Blume–Emery–Griffiths model on the honeycomb bilayer, with J₁, J₁′, J₂, K₁, h and D

The infinite honeycomb bilayer consists of the integer points (x, y, z) with z = 0 or 1 and x − y not divisible by 3, with metric R² = x² + xy + y² + z². Each site has a spin S = 0 or ±1, and H = Σ J SᵢSⱼ + Σ K Sᵢ²Sⱼ² + Σ D Sᵢ² − Σ h Sᵢ, counting each pair once, with couplings labelled by symmetry class.

class | R² | example | pairs per site
1 | 1 | (1,0,0) to (0,1,0), Δz = 0 | 3/2
1′ | 1 | (1,0,0) to (1,0,1), Δz = ±1 | 1/2
2 | 2 | (0,1,0) to (1,0,1) | 3/2

Bound the ground-state energy per site, E₀, for (J₁, J₁′, J₂, K₁, h, D) = (3, −3, −2, −2, 4, 6), (−8, −3, 3, 4, 8, 9) and (4, 2, 3, 1, 25, 1).

With spatial averages M = ⟨S⟩, Q = ⟨S²⟩, C = ⟨SᵢSⱼ⟩ and X = ⟨Sᵢ²Sⱼ²⟩, the energy per site is E = (3/2)J₁C₁ + (1/2)J₁′C₁′ + (3/2)J₂C₂ + (3/2)K₁X₁ − hM + DQ. An inequality that holds in every state of a small cluster can be averaged over all the cluster's symmetry images. That makes it a linear constraint on these moments in any configuration, periodic or not. Below, a, b, c, … are the values on a cluster's sites, in order, and brackets give the classes of their pairs. Each step adds a constraint that the last optimum violates, and minimizes E again. The steps were picked from a wider search, with the final certificate known.

For (3, −3, −2, −2, 4, 6), E = −4M + 6Q + (9/2)C₁ − (3/2)C₁′ − 3C₂ − 3X₁. Term by term, E ≥ −16 at the moments (M, Q, C₁, C₁′, C₂, X₁) = (1, 0, −1, 1, 1, 1).
On the site a (1,0,0), the integer N = a has ⟨N⟩ = M and ⟨N²⟩ = Q, so N(N−1) ≥ 0 gives L₁ = −M + Q ≥ 0. It was −1 at the last optimum; now linear programming gives E ≥ −12 at (0, 0, −1, 1, 1, 1).
On (1,0,0), (0,1,0) [in class 1], (a+b)(a+b−1) ≥ 0 gives L₂ = −M + Q + C₁ ≥ 0. It was −1; now E ≥ −8 at (−1, 0, −1, 1, 1, 1).
On (0,1,0), (1,0,1) [in class 2], (a−b)(a−b−1) ≥ 0 gives L₃ = Q − C₂ ≥ 0. It was −1; now E ≥ −6 at (0, 1, −1, 1, 1, 1).
On the right triangle a (1,0,0), b (0,1,0), c (1,0,1) [ab in class 1; ac in 1′; bc in 2], (a+2b−c)(a+2b−c−1) ≥ 0 gives L₄ = −M + 3Q + 2C₁ − C₁′ − 2C₂ ≥ 0. It was −2; now E ≥ −4 at (1, 1, 0, 1, 1/2, 1).
On the sites of L₂, −a − b + a² + b² + ab − a²b² ≥ 0 in all 3² states, so L₅ = −2M + 2Q + C₁ − X₁ ≥ 0. It was −1; now E ≥ −3 at (0, 1, −1, 1, 0, 1).
The certificate is E + 3 = (1/2)L₂ + (3/2)L₄ + L₅ + (1 − Q) + 2(1 − X₁), in which no term is negative. From above, a search of periodic cells suggests S = −1 where x − y + z ≡ 0, 1 mod 3; otherwise S = +1 (4-site cell). Per cell SᵢSⱼ sums to −6 over 6, −2 over 2 and 6 over 6 pairs, and the moments are (0, 1, −1, −1, 1, 1), so E₀ = −3.
Relative to the ordering energy (a uniformly random configuration’s energy minus this one’s), 8/3 + 3 = 17/3, the gap went 229%, 159%, 88%, 53%, 18%, 0, and dropping one constraint reopens it to 53% (L₄) or 18% (L₅). Dropping just L₂ costs nothing.

For (−8, −3, 3, 4, 8, 9), E = −8M + 9Q − 12C₁ − (3/2)C₁′ + (9/2)C₂ + 6X₁. With L₁ to L₅, E ≥ −18 at (0, 0, 1, 1, −1, 0).
On the sites of L₃, (a+b)(a+b−1) ≥ 0 gives L₆ = −M + Q + C₂ ≥ 0. It was −1; now E ≥ −27/2 at (0, 0, 1, 1, 0, 0).
On the sites of L₂, (b−a)(b−a−1) ≥ 0 gives L₇ = Q − C₁ ≥ 0. It was −1; now E ≥ −25/2 at (1, 1, 1, 1, 0, 0).
On the sites of L₃, (a+b−1)(a+b−2) ≥ 0 gives L₈ = 1 − 3M + Q + C₂ ≥ 0. It was −1; now E ≥ −43/4 at (1/2, 1, 1, 1, −1/2, 0).
On the sites of L₂, −ab + a²b² ≥ 0 in all 3² states, so L₉ = −C₁ + X₁ ≥ 0. It was −1; now E ≥ −19/4 at (1/2, 1, 1, 1, −1/2, 1).
On the sites of L₃, −a − b + ab ≥ −1 in all 3² states, so L₁₀ = 1 − 2M + C₂ ≥ 0. It was −1/2; now E ≥ −4 at (1/2, 1/2, 1/2, 1, 0, 1/2).
On (1,0,0), (1,0,1) [in class 1′], (a−b)(a−b−1) ≥ 0 gives L₁₁ = Q − C₁′ ≥ 0. It was −1/2; now E ≥ −13/4 at (1/2, 1/2, 1/2, 1/2, 0, 1/2).
On the sites of L₄, (b+c−a)(b+c−a−1) ≥ 0 gives L₁₂ = −M + 3Q − 2C₁ − 2C₁′ + 2C₂ ≥ 0. It was −1; now E ≥ −5/2 at (1/2, 1/2, 1/2, 0, 0, 1/2).
The certificate is E + 5/2 = (7/4)L₁ + (1/2)L₆ + (9/2)L₇ + 6L₉ + (5/2)L₁₀ + (3/4)L₁₂. Take S = +1 where z ≡ 0 mod 2; otherwise S = 0 (4-site cell). Per cell SᵢSⱼ sums to 3 over 6, 0 over 2 and 0 over 6 pairs, which matches the optimum, so E₀ = −5/2.
Relative to the ordering energy, 26/3 + 5/2 = 67/6, the gap went 139%, 99%, 90%, 74%, 20%, 13%, 6.7%, 0, and dropping one constraint reopens it to 4.5% (L₆), 20% (L₇), 49% (L₉), 3.4% (L₁₀) or 6.7% (L₁₂). Dropping just L₁ costs nothing. For general couplings the multipliers are (3J₁ − J₁′ − 6J₂ + 3K₁ + 2h + 2D)/4 on L₁, (3J₁ + 2J₁′ + 6J₂ + 3K₁ − 2h + 2D)/4 on L₆, (J₁′ − 3J₁ − 3K₁)/2 on L₇, 3K₁/2 on L₉, (2h − 3J₁ − 3K₁ − 2D)/4 on L₁₀ and −J₁′/4 on L₁₂. Varying K₁ alone, the proof holds for 10/3 ≤ K₁ ≤ 7. Below 10/3 the structure is beaten by S = +1 everywhere, with moments (1, 1, 1, 1, 1, 1). Above 7 it is beaten by S = +1 where x − y ≡ 2 mod 3; otherwise S = 0 (4-site cell), with moments (1/2, 1/2, 0, 1/2, 0, 0).

For (4, 2, 3, 1, 25, 1), E = −25M + Q + 6C₁ + C₁′ + (9/2)C₂ + (3/2)X₁. With L₁ to L₁₂, E ≥ −41/2 at (1, 1, 0, −1, 1, 0).
On the sites of L₂, (a+b−1)(a+b−2) ≥ 0 gives L₁₃ = 1 − 3M + Q + C₁ ≥ 0. It was −1; now E ≥ −31/2 at (1/2, 1, −1/2, −1, 0, 0).
On the sites of L₁₁, (a+b−1)(a+b−2) ≥ 0 gives L₁₄ = 1 − 3M + Q + C₁′ ≥ 0. It was −1/2; now E ≥ −15 at (1/2, 1, −1/2, −1/2, 0, 0).
On the sites of L₂, −a² − b² + a²b² ≥ −1 in all 3² states, so L₁₅ = 1 − 2Q + X₁ ≥ 0. It was −1; now E ≥ −12 at (1/2, 1/2, 0, 0, 0, 0).
On the square a (1,0,0), b (0,1,0), c (1,0,1), d (0,1,1) [ab, cd in 1; ac, bd in 1′; ad, bc in 2], N = a+b+c+d has ⟨N⟩ = 4M and ⟨N²⟩ = 4Q + 4C₁ + 4C₁′ + 4C₂, so (N−2)(N−3) ≥ 0 gives L₁₆ = 3 − 10M + 2Q + 2C₁ + 2C₁′ + 2C₂ ≥ 0. It was −1; now E ≥ −23/2 at (3/4, 3/4, 1/2, 1/2, 1/2, 1/2).
The certificate is E + 23/2 = (13/2)L₅ + (3/2)L₉ + (7/2)L₁₀ + (13/2)L₁₅ + (1/2)L₁₆. Take S = +1 where x − y ≡ 2 mod 3; otherwise S = 0 (4-site cell). Per cell SᵢSⱼ sums to 0 over 6, 1 over 2 and 0 over 6 pairs, and the moments are (1/2, 1/2, 0, 1/2, 0, 0), so E₀ = −23/2.
Relative to the ordering energy, 4/3 + 23/2 = 77/6, the gap went 70%, 31%, 27%, 3.9%, 0, and dropping one constraint reopens it to 7.8% (L₅), 1.9% (L₁₀), 19% (L₁₅) or 3.9% (L₁₆). Dropping just L₉ costs nothing. In this structure (0,2,0) and its periodic copies can each change at no cost, and no two share a term, so the residual entropy is at least (1/4) ln 2 per site.

The searches whose results were kept took 0.2 s.